From DQG towards DQG+T1+T2, one inequality at a time: heptafulvene (C₈H₈), (8e, 8o)

The model geometry is planar C2v, with these bond lengths in Å: C1–C2 1.35; C2–C3, C2–C8 1.45; C3–C4, C7–C8 1.34; C4–C5, C6–C7 1.44; C5–C6 1.35; C1–H1, C1–H2 1.08; C3–H3, C8–H8 1.08; C4–H4, C7–H7 1.08; C5–H5, C6–H6 1.08. Angles: C3–C2–C1 119°, C4–C3–C2 131°, H1–C1–C2 122°, H3–C3–C2 113°, H4–C4–C3 116°, H5–C5–C4 115°. H is the Coulomb Hamiltonian of 8 electrons in the 8 natural orbitals of a ¹A₁ CASSCF/6-31G solution, with 24 inner orbitals (14 a₁, 10 b₂) kept full. This finite model is defined by its integrals in double precision, and its lower bounds say nothing about the continuum.

Orbitals (C2v labels; main atomic weights):
1 (b₁): π(C–C); C3/C8 2p 28%, C4/C7 2p 25%, C5/C6 2p 23%
2 (b₁): π(C1–C2, C5–C6); C5/C6 2p 44%, C2 2p 26%
3 (a₂): π(C3–C4, C7–C8); C4/C7 2p 52%, C3/C8 2p 43%
4 (b₁): mixed π; C5/C6 2p 27%, C1 2p 26%, C3/C8 2p 23%
5 (a₂): mixed π; C5/C6 2p 45%, C3/C8 2p 41%
6 (b₁): π*(C1–C2); C1 2p 36%, C4/C7 2p 33%, C2 2p 18%
7 (a₂): π*(C–C); C5/C6 2p 50%, C4/C7 2p 34%
8 (b₁): π*(C–C); C3/C8 2p 36%, C2 2p 33%, C4/C7 2p 18%

The determinant Φ with occupations |22220000⟩ lies at −307.4219 hartree. E is H's lowest singlet eigenvalue, in millihartree (mEh) from there, and −E will be called the correlation energy. Starting from the DQG lower bound, how much does each short violated inequality of type T1 or T2 buy?

Energy bounds are rounded outwards (lower ones down, upper ones up). The gaps and percentages that follow come from the printed numbers.

⟨H⟩ is linear in the one- and two-electron density matrices (the moments), so its minimum under conditions that every state obeys is a lower bound, here certified in interval arithmetic. The minimizing moments are called the optimum. With annihilators a, occupations n = a†a and their total N, ⟨B†B⟩ ≥ 0 for any linear combination B of monomials aa (D), a†a† (Q) or a†a (G). For aaa (T1) or a†aa (T2), the three-electron terms cancel in ⟨B†B + BB†⟩ ≥ 0. The moments are spin-invariant, and obey the sum rules ⟨X(N − 8)⟩ = ⟨XS_z⟩ = 0 for X = 1 or a†a.

Full CI (900 ¹A₁ functions) gives a state Ψ with the leading weights |22220000⟩ 0.812, |22200200⟩ 0.019, |22111100⟩ 0.015, |22202000⟩ 0.014, |21210200⟩ 0.011, |21212000⟩ 0.010 and occupations 1.945, 1.913, 1.909, 1.832, 0.148, 0.141, 0.059, 0.055. Ψ proves E ≤ −120.454 and is numerically exact, so a lower bound's gap to that is its own slack. DQG gives E ≥ −135.75, a gap of 13% of the correlation energy, and DQG+T1+T2 gives E ≥ −121.060 (0.50%, in 7.8 s). Each step below finds a few monomials that expose a violation in the last optimum, imposes the condition on all their combinations (a small block of its matrix), and minimizes again. Progress is given as a share of the way from DQG to DQG+T1+T2. Moments are uncertified, and those of the DQG optimum include the occupations 1.939, 1.907, 1.900, 1.791, 0.179, 0.159, 0.065, 0.060.

Step 1. The optimum violates T2 on orbitals 1 [π(C–C)], 2 [π(C1–C2, C5–C6)] and 4 [mixed π]. Take B₁ = a†₄↓a₄↑a₂↑, B₂ = a†₂↓a₄↑a₁↑ and B₃ = a†₁↓a₄↑a₂↑ (braces are anticommutators).
rounded mean of | Ψ | DQG
{B₁†, B₁} = n₂↑n₄↑(1−n₄↓) + (1−n₂↑)(1−n₄↑)n₄↓ = n₄↓ + n₂↑n₄↑ − n₂↑n₄↓ − n₄↑n₄↓ | 0.0256 | 0.0246
{B₂†, B₂} = n₁↑(1−n₂↓)n₄↑ + (1−n₁↑)n₂↓(1−n₄↑) | 0.0189 | 0.0164
{B₃†, B₃} = (1−n₁↓)n₂↑n₄↑ + n₁↓(1−n₂↑)(1−n₄↑) | 0.0145 | 0.0084
{B₁†, B₂} = −[n₄↑ + (1−n₄↑)]a†₂↑a†₂↓a₄↓a₁↑ = −a†₂↑a†₂↓a₄↓a₁↑ | −0.0066 | −0.0022
{B₁†, B₃} = −[n₂↑n₄↑ − (1−n₂↑)(1−n₄↑)]a†₁↓a₄↓ = (1 − n₂↑ − n₄↑)a†₁↓a₄↓ | −0.0096 | −0.0103
{B₂†, B₃} = −[n₄↑ + (1−n₄↑)]a†₁↑a†₁↓a₂↓a₂↑ = −a†₁↑a†₁↓a₂↓a₂↑ | −0.0064 | −0.0128
For B = B₁ + B₂ + 2B₃, the last column gives ⟨B†B + BB†⟩ = 0.0246 + 0.0164 + 4×0.0084 − 2×0.0022 − 4×0.0103 − 4×0.0128 = −0.0222, against 0.0253 in Ψ. Then E ≥ −135.70, up by 0.05, and 0.3% of the way.

Step 2. The optimum violates T1 on orbitals 2 [π(C1–C2, C5–C6)], 3 [π(C3–C4, C7–C8)], 4 [mixed π] and 6 [π*(C1–C2)]. Take B₁ = a₆↓a₃↑a₂↑ and B₂ = a₆↓a₄↑a₃↑.
rounded mean of | Ψ | after step 1
{B₁†, B₁} = n₂↑n₃↑n₆↓ + (1−n₂↑)(1−n₃↑)(1−n₆↓) = 1 − n₂↑ − n₃↑ − n₆↓ + n₂↑n₃↑ + n₂↑n₆↓ + n₃↑n₆↓ | 0.0413 | 0.0474
{B₂†, B₂} = n₃↑n₄↑n₆↓ + (1−n₃↑)(1−n₄↑)(1−n₆↓) | 0.0214 | 0.0070
{B₁†, B₂} = −[n₃↑n₆↓ − (1−n₃↑)(1−n₆↓)]a†₂↑a₄↑ = (1 − n₃↑ − n₆↓)a†₂↑a₄↑ | −0.0206 | −0.0213
In the last column the cross term's size exceeds the Cauchy–Schwarz limit √(0.0474×0.0070) = 0.0182. For B = B₁ + 2B₂, ⟨B†B + BB†⟩ = 0.0474 + 4×0.0070 − 4×0.0213 = −0.0098, against 0.0445 in Ψ. Then E ≥ −135.70, with no visible gain.

Step 3. The optimum violates T1 on orbitals 1 [π(C–C)], 2 [π(C1–C2, C5–C6)], 4 [mixed π], 6 [π*(C1–C2)] and 8 [π*(C–C)]. Take B₁ = a₈↑a₄↑a₂↑, B₂ = a₈↑a₄↑a₁↑ and B₃ = a₆↑a₄↑a₂↑.
rounded mean of | Ψ | after step 2
{B₁†, B₁} = n₂↑n₄↑n₈↑ + (1−n₂↑)(1−n₄↑)(1−n₈↑) = 1 − n₂↑ − n₄↑ − n₈↑ + n₂↑n₄↑ + n₂↑n₈↑ + n₄↑n₈↑ | 0.0132 | 0.0130
{B₂†, B₂} = n₁↑n₄↑n₈↑ + (1−n₁↑)(1−n₄↑)(1−n₈↑) | 0.0126 | 0.0127
{B₃†, B₃} = n₂↑n₄↑n₆↑ + (1−n₂↑)(1−n₄↑)(1−n₆↑) | 0.0169 | 0.0025
{B₁†, B₂} = [n₄↑n₈↑ − (1−n₄↑)(1−n₈↑)]a†₂↑a₁↑ = −(1 − n₄↑ − n₈↑)a†₂↑a₁↑ | 0.0037 | 0.0038
{B₁†, B₃} = [n₂↑n₄↑ − (1−n₂↑)(1−n₄↑)]a†₈↑a₆↑ = −(1 − n₂↑ − n₄↑)a†₈↑a₆↑ | 0.0077 | 0.0067
{B₂†, B₃} = [n₄↑ + (1−n₄↑)]a†₁↑a†₈↑a₆↑a₂↑ = a†₁↑a†₈↑a₆↑a₂↑ | −0.0040 | −0.0045
For B = B₁ − B₂ − 2B₃, the last column gives ⟨B†B + BB†⟩ = 0.0130 + 0.0127 + 4×0.0025 − 2×0.0038 − 4×0.0067 − 4×0.0045 = −0.0167, against 0.0392 in Ψ. Then E ≥ −135.66, up by 0.04, and 0.6% of the way.

Step 4. The optimum violates T1 on orbitals 1 [π(C–C)], 2 [π(C1–C2, C5–C6)], 3 [π(C3–C4, C7–C8)], 5 [mixed π], 6 [π*(C1–C2)] and 7, 8 [π*(C–C)]. Take B₁ = a₆↑a₅↑a₃↑, B₂ = a₇↑a₅↑a₂↑, B₃ = a₈↑a₅↑a₃↑ and B₄ = a₇↑a₅↑a₁↑.
rounded mean of | Ψ | after step 3
{B₁†, B₁} = n₃↑n₅↑n₆↑ + (1−n₃↑)(1−n₅↑)(1−n₆↑) = 1 − n₃↑ − n₅↑ − n₆↑ + n₃↑n₅↑ + n₃↑n₆↑ + n₅↑n₆↑ | 0.0148 | 0.0167
{B₂†, B₂} = n₂↑n₅↑n₇↑ + (1−n₂↑)(1−n₅↑)(1−n₇↑) | 0.0201 | 0.0098
{B₃†, B₃} = n₃↑n₅↑n₈↑ + (1−n₃↑)(1−n₅↑)(1−n₈↑) | 0.0166 | 0.0070
{B₄†, B₄} = n₁↑n₅↑n₇↑ + (1−n₁↑)(1−n₅↑)(1−n₇↑) | 0.0124 | 0.0064
{B₁†, B₂} = [n₅↑ + (1−n₅↑)]a†₃↑a†₆↑a₇↑a₂↑ = a†₃↑a†₆↑a₇↑a₂↑ | −0.0019 | −0.0040
{B₁†, B₃} = [n₃↑n₅↑ − (1−n₃↑)(1−n₅↑)]a†₆↑a₈↑ = −(1 − n₃↑ − n₅↑)a†₆↑a₈↑ | −0.0076 | −0.0076
{B₁†, B₄} = [n₅↑ + (1−n₅↑)]a†₃↑a†₆↑a₇↑a₁↑ = a†₃↑a†₆↑a₇↑a₁↑ | −0.0042 | −0.0052
{B₂†, B₃} = [n₅↑ + (1−n₅↑)]a†₂↑a†₇↑a₈↑a₃↑ = a†₂↑a†₇↑a₈↑a₃↑ | 0.0005 | −0.0033
{B₂†, B₄} = [n₅↑n₇↑ − (1−n₅↑)(1−n₇↑)]a†₂↑a₁↑ = −(1 − n₅↑ − n₇↑)a†₂↑a₁↑ | −0.0096 | −0.0065
{B₃†, B₄} = [n₅↑ + (1−n₅↑)]a†₃↑a†₈↑a₇↑a₁↑ = a†₃↑a†₈↑a₇↑a₁↑ | −0.0044 | −0.0033
For B = B₁ + B₂ + B₃ + B₄, the last column gives ⟨B†B + BB†⟩ = 0.0167 + 0.0098 + 0.0070 + 0.0064 − 2×0.0040 − 2×0.0076 − 2×0.0052 − 2×0.0033 − 2×0.0065 − 2×0.0033 = −0.0199, against 0.0095 in Ψ. Then E ≥ −135.44, up by 0.22, and 2.1% of the way.

Step 5. The optimum violates T1 on orbitals 1 [π(C–C)], 3 [π(C3–C4, C7–C8)], 5 [mixed π], 6 [π*(C1–C2)] and 7, 8 [π*(C–C)]. Take B₁ = a₈↑a₆↑a₃↑, B₂ = a₇↑a₅↑a₃↑ and B₃ = a₈↑a₅↑a₁↑.
rounded mean of | Ψ | after step 4
{B₁†, B₁} = n₃↑n₆↑n₈↑ + (1−n₃↑)(1−n₆↑)(1−n₈↑) = 1 − n₃↑ − n₆↑ − n₈↑ + n₃↑n₆↑ + n₃↑n₈↑ + n₆↑n₈↑ | 0.0247 | 0.0192
{B₂†, B₂} = n₃↑n₅↑n₇↑ + (1−n₃↑)(1−n₅↑)(1−n₇↑) | 0.0172 | 0.0072
{B₃†, B₃} = n₁↑n₅↑n₈↑ + (1−n₁↑)(1−n₅↑)(1−n₈↑) | 0.0129 | 0.0050
{B₁†, B₂} = [n₃↑ + (1−n₃↑)]a†₆↑a†₈↑a₇↑a₅↑ = a†₆↑a†₈↑a₇↑a₅↑ | −0.0002 | −0.0041
{B₁†, B₃} = [n₈↑ + (1−n₈↑)]a†₃↑a†₆↑a₅↑a₁↑ = a†₃↑a†₆↑a₅↑a₁↑ | −0.0065 | −0.0065
{B₂†, B₃} = [n₅↑ + (1−n₅↑)]a†₃↑a†₇↑a₈↑a₁↑ = a†₃↑a†₇↑a₈↑a₁↑ | −0.0051 | −0.0054
For B = B₁ + 2B₂ + 2B₃, the last column gives ⟨B†B + BB†⟩ = 0.0192 + 4×0.0072 + 4×0.0050 − 4×0.0041 − 4×0.0065 − 8×0.0054 = −0.0176, against 0.0775 in Ψ. Then E ≥ −135.41, up by 0.03, and 2.3% of the way.

Step 6. The optimum violates T1 on orbitals 4, 5 [mixed π] and 6 [π*(C1–C2)]. Take B₁ = a₆↓a₆↑a₅↑, B₂ = a₅↑a₄↓a₄↑, B₃ = a₆↑a₅↓a₄↑ and B₄ = a₆↑a₅↑a₄↓.
rounded mean of | Ψ | after step 5
{B₁†, B₁} = n₅↑n₆↑n₆↓ + (1−n₅↑)(1−n₆↑)(1−n₆↓) = 1 − n₅↑ − n₆↑ − n₆↓ + n₅↑n₆↑ + n₅↑n₆↓ + n₆↑n₆↓ | 0.8493 | 0.8654
{B₂†, B₂} = n₄↑n₄↓n₅↑ + (1−n₄↑)(1−n₄↓)(1−n₅↑) | 0.0441 | 0.0495
{B₃†, B₃} = n₄↑n₅↓n₆↑ + (1−n₄↑)(1−n₅↓)(1−n₆↑) | 0.0206 | 0.0177
{B₄†, B₄} = n₄↓n₅↑n₆↑ + (1−n₄↓)(1−n₅↑)(1−n₆↑) | 0.0136 | 0.0139
{B₁†, B₂} = [n₅↑ + (1−n₅↑)]a†₆↑a†₆↓a₄↓a₄↑ = a†₆↑a†₆↓a₄↓a₄↑ | −0.1350 | −0.1746
{B₁†, B₃} = −[n₆↑ + (1−n₆↑)]a†₅↑a†₆↓a₅↓a₄↑ = −a†₅↑a†₆↓a₅↓a₄↑ | −0.0008 | 0.0096
{B₁†, B₄} = [n₅↑n₆↑ − (1−n₅↑)(1−n₆↑)]a†₆↓a₄↓ = −(1 − n₅↑ − n₆↑)a†₆↓a₄↓ | −0.0004 | 0.0172
{B₂†, B₃} = [n₄↑ + (1−n₄↑)]a†₄↓a†₅↑a₆↑a₅↓ = a†₄↓a†₅↑a₆↑a₅↓ | 0.0008 | −0.0096
{B₂†, B₄} = [n₄↓n₅↑ − (1−n₄↓)(1−n₅↑)]a†₄↑a₆↑ = −(1 − n₄↓ − n₅↑)a†₄↑a₆↑ | 0.0018 | 0.0073
{B₃†, B₄} = [n₆↑ + (1−n₆↑)]a†₄↑a†₅↓a₅↑a₄↓ = a†₄↑a†₅↓a₅↑a₄↓ | 0.0058 | 0.0102
For B = B₁ + 4B₂ + 3B₃ − 4B₄, the last column gives ⟨B†B + BB†⟩ = 0.8654 + 16×0.0495 + 9×0.0177 + 16×0.0139 − 8×0.1746 + 6×0.0096 − 8×0.0172 − 24×0.0096 − 32×0.0073 − 24×0.0102 = −0.1465, against 0.6987 in Ψ. Then E ≥ −135.40, up by 0.01, and 2.4% of the way.

Step 7. The optimum violates T1 on orbitals 1 [π(C–C)], 2 [π(C1–C2, C5–C6)], 3 [π(C3–C4, C7–C8)], 4 [mixed π], 6 [π*(C1–C2)] and 7, 8 [π*(C–C)]. Take B₁ = a₈↑a₄↑a₁↑, B₂ = a₈↑a₄↑a₂↑, B₃ = a₇↑a₄↑a₃↑ and B₄ = a₆↑a₄↑a₂↑.
rounded mean of | Ψ | after step 6
{B₁†, B₁} = n₁↑n₄↑n₈↑ + (1−n₁↑)(1−n₄↑)(1−n₈↑) = 1 − n₁↑ − n₄↑ − n₈↑ + n₁↑n₄↑ + n₁↑n₈↑ + n₄↑n₈↑ | 0.0126 | 0.0137
{B₂†, B₂} = n₂↑n₄↑n₈↑ + (1−n₂↑)(1−n₄↑)(1−n₈↑) | 0.0132 | 0.0132
{B₃†, B₃} = n₃↑n₄↑n₇↑ + (1−n₃↑)(1−n₄↑)(1−n₇↑) | 0.0131 | 0.0074
{B₄†, B₄} = n₂↑n₄↑n₆↑ + (1−n₂↑)(1−n₄↑)(1−n₆↑) | 0.0169 | 0.0070
{B₁†, B₂} = [n₄↑n₈↑ − (1−n₄↑)(1−n₈↑)]a†₁↑a₂↑ = −(1 − n₄↑ − n₈↑)a†₁↑a₂↑ | 0.0037 | 0.0040
{B₁†, B₃} = [n₄↑ + (1−n₄↑)]a†₁↑a†₈↑a₇↑a₃↑ = a†₁↑a†₈↑a₇↑a₃↑ | −0.0051 | −0.0049
{B₁†, B₄} = [n₄↑ + (1−n₄↑)]a†₁↑a†₈↑a₆↑a₂↑ = a†₁↑a†₈↑a₆↑a₂↑ | −0.0040 | −0.0047
{B₂†, B₃} = [n₄↑ + (1−n₄↑)]a†₂↑a†₈↑a₇↑a₃↑ = a†₂↑a†₈↑a₇↑a₃↑ | −0.0011 | −0.0010
{B₂†, B₄} = [n₂↑n₄↑ − (1−n₂↑)(1−n₄↑)]a†₈↑a₆↑ = −(1 − n₂↑ − n₄↑)a†₈↑a₆↑ | 0.0077 | 0.0066
{B₃†, B₄} = [n₄↑ + (1−n₄↑)]a†₃↑a†₇↑a₆↑a₂↑ = a†₃↑a†₇↑a₆↑a₂↑ | −0.0014 | −0.0039
For B = B₁ − B₂ + B₃ + 2B₄, the last column gives ⟨B†B + BB†⟩ = 0.0137 + 0.0132 + 0.0074 + 4×0.0070 − 2×0.0040 − 2×0.0049 − 4×0.0047 + 2×0.0010 − 4×0.0066 − 4×0.0039 = −0.0143, against 0.0387 in Ψ. Then E ≥ −135.36, up by 0.04, and 2.7% of the way.

Step 8. The optimum violates T1 on orbitals 1 [π(C–C)], 2 [π(C1–C2, C5–C6)], 4, 5 [mixed π] and 7, 8 [π*(C–C)]. Take B₁ = a₈↑a₇↑a₄↓, B₂ = a₈↑a₇↑a₂↓ and B₃ = a₈↑a₅↑a₁↓.
rounded mean of | Ψ | after step 7
{B₁†, B₁} = n₄↓n₇↑n₈↑ + (1−n₄↓)(1−n₇↑)(1−n₈↑) = 1 − n₄↓ − n₇↑ − n₈↑ + n₄↓n₇↑ + n₄↓n₈↑ + n₇↑n₈↑ | 0.0708 | 0.0884
{B₂†, B₂} = n₂↓n₇↑n₈↑ + (1−n₂↓)(1−n₇↑)(1−n₈↑) | 0.0295 | 0.0267
{B₃†, B₃} = n₁↓n₅↑n₈↑ + (1−n₁↓)(1−n₅↑)(1−n₈↑) | 0.0142 | 0.0058
{B₁†, B₂} = [n₇↑n₈↑ − (1−n₇↑)(1−n₈↑)]a†₄↓a₂↓ = −(1 − n₇↑ − n₈↑)a†₄↓a₂↓ | −0.0007 | −0.0027
{B₁†, B₃} = [n₈↑ + (1−n₈↑)]a†₄↓a†₇↑a₅↑a₁↓ = a†₄↓a†₇↑a₅↑a₁↓ | 0.0162 | 0.0147
{B₂†, B₃} = [n₈↑ + (1−n₈↑)]a†₂↓a†₇↑a₅↑a₁↓ = a†₂↓a†₇↑a₅↑a₁↓ | 0.0090 | 0.0110
For B = B₁ + 2B₂ − 4B₃, the last column gives ⟨B†B + BB†⟩ = 0.0884 + 4×0.0267 + 16×0.0058 − 4×0.0027 − 8×0.0147 − 16×0.0110 = −0.0164, against 0.1396 in Ψ. Then E ≥ −135.35, up by 0.01, and 2.7% of the way.

Some later steps, taken in the same way:
step | type | the block's lowest eigenvalue | E ≥ | of the way | gap over −E
10 | T1 | −0.0020 | −135.29 | 3.1% | 12%
15 | T2 | −0.0013 | −135.26 | 3.3% | 12%
20 | T1 | −0.00034 | −135.22 | 3.6% | 12%
22 | T1 | −0.00016 | −135.22 | 3.6% | 12%

At step 10, withdrawing the block of step 1, 2, 3, 4, 5, 6, 7 or 8 would cost 0.03, under 0.01, under 0.01, 0.21, under 0.01, 0.03, 0.04 or 0.01 mEh. After step 22 the search finds nothing more to add. After step 22, the whole matrices still have an eigenvalue of −0.019 in T1 and −0.027 in T2.